The magnetization curve of the spin-1 XXZ chain with biquadratic exchange

Each site n ∈ ℤ has a spin Sₙ of length 1 (ħ = 1), and

H = H₀ − h Sᶻ_total, with H₀ = Σₙ [SˣₙSˣₙ₊₁ + SʸₙSʸₙ₊₁ − 0.5 SᶻₙSᶻₙ₊₁ + 0.5 (Sₙ·Sₙ₊₁)²].

Bound M, the ground state's Sᶻ per site, for h ≥ 0.

Bounds on energies, M and h are rounded outwards (lower ones down, upper ones up). Widths come from the printed bounds.

Let e(h) be the ground-state energy per site. At h = 0.7, the translates of

K = 0.375 (Sˣ₁Sˣ₂ + Sʸ₁Sʸ₂) + 0.25 (Sˣ₂Sˣ₃ + Sʸ₂Sʸ₃) + 0.375 (Sˣ₃Sˣ₄ + Sʸ₃Sʸ₄) − 0.125 Sᶻ₁Sᶻ₂ − 0.25 Sᶻ₂Sᶻ₃ − 0.125 Sᶻ₃Sᶻ₄ + 0.1875 (S₁·S₂)² + 0.125 (S₂·S₃)² + 0.1875 (S₃·S₄)² − 0.175 Sᶻ₁ − 0.175 Sᶻ₂ − 0.175 Sᶻ₃ − 0.175 Sᶻ₄

add up to H. The lowest sectors of K begin at −0.210 for total Sᶻ = 0 (19 states), −0.205 for 1 (16), −0.697 for 2 (10), −0.775 for 3 (4) and −0.7 for 4 (1). So e(0.7) ≥ −0.775.

Below, L ≤ e comes in the same way from clusters of up to seven spins, with optimized weights. These are separate certificates, which are not printed, and L(0.7) = −0.7438 improves on the bound from K. A matrix-product state with ⟨H₀⟩ ≤ ε and magnetization m (both rounded safely) gives e ≤ U = ε − hm, rounded up. Reversing all spins shows that M ≥ 0 for h > 0. A ground state at h is a trial state at h′, so (h′ − h)M ≤ U(h) − L(h′), and the best h′ on each side gives the last column. A cluster certificate proves M = 1 for h > 1.001.

h | ε | m | U | L | proved M
0 | −0.2257 | 0.6486 | −0.2257 | −0.24 | within ±0.73
0.1 | −0.2246 | 0.6701 | −0.2916 | −0.306 | 0.51 to 0.75
0.2 | −0.2213 | 0.6919 | −0.3596 | −0.376 | 0.59 to 0.77
0.3 | −0.2157 | 0.7144 | −0.43 | −0.447 | 0.63 to 0.79
0.4 | −0.2075 | 0.7379 | −0.5026 | −0.518 | 0.65 to 0.81
0.5 | −0.1963 | 0.7627 | −0.5776 | −0.59 | 0.67 to 0.84
0.6 | −0.1815 | 0.7896 | −0.6552 | −0.6641 | 0.69 to 0.87
0.7 | −0.1621 | 0.8193 | −0.7356 | −0.7438 | 0.72 to 0.89
0.8 | −0.1362 | 0.8538 | −0.8192 | −0.8286 | 0.77 to 0.91
0.9 | −0.0988 | 0.8977 | −0.9067 | −0.9143 | 0.81 to 0.94
1 | 0.00001 | 1 | −0.99999 | −1.00001 | 0.85 to 1
1.1 | 0 | 1 | −1.1 | −1.1 | 1

The trial magnetization rises at every step of this grid until it saturates.

At h = 0.5, the rows 0.1 and 0.7 give (−0.306 + 0.5776)/0.4 ≤ M ≤ (−0.5776 + 0.7438)/0.2. That interval depends on the cluster as follows.

cluster | L(0.1) | L(0.7) | M(0.5) | width, as a part of saturation | time
S₁S₂ | −0.55001 | −0.85001 | 0.06 to 1 | 94% | 0.03 s
S₁S₂S₃ | −0.40001 | −0.80001 | 0.44 to 1 | 56% | 0.04 s
S₁…S₄ | −0.329 | −0.775 | 0.62 to 0.99 | 37% | 0.08 s
S₁…S₅ | −0.319 | −0.76001 | 0.64 to 0.92 | 28% | 0.2 s
S₁…S₆ | −0.316 | −0.75001 | 0.65 to 0.87 | 22% | 0.3 s
up to 7 spins | −0.306 | −0.7438 | 0.67 to 0.84 | 17% | 0.8 s

The rounded table can't prove an exactly flat plateau, but it limits how wide one can be. A state of magnetization M has ⟨H₀⟩ ≥ L + hM for every row of the first table. To be a ground state it must lie at or below every trial energy, which is possible only between the fields listed here for chosen values of M.

M | ⟨H₀⟩ ≥ | lowest h | highest h
0 | −0.24 | 0 | (−0.2257 + 0.24)/0.6486 ≤ 0.03
1/2 | −0.24 | 0 | (−0.2246 + 0.24)/(0.6701 − 0.5) ≤ 0.10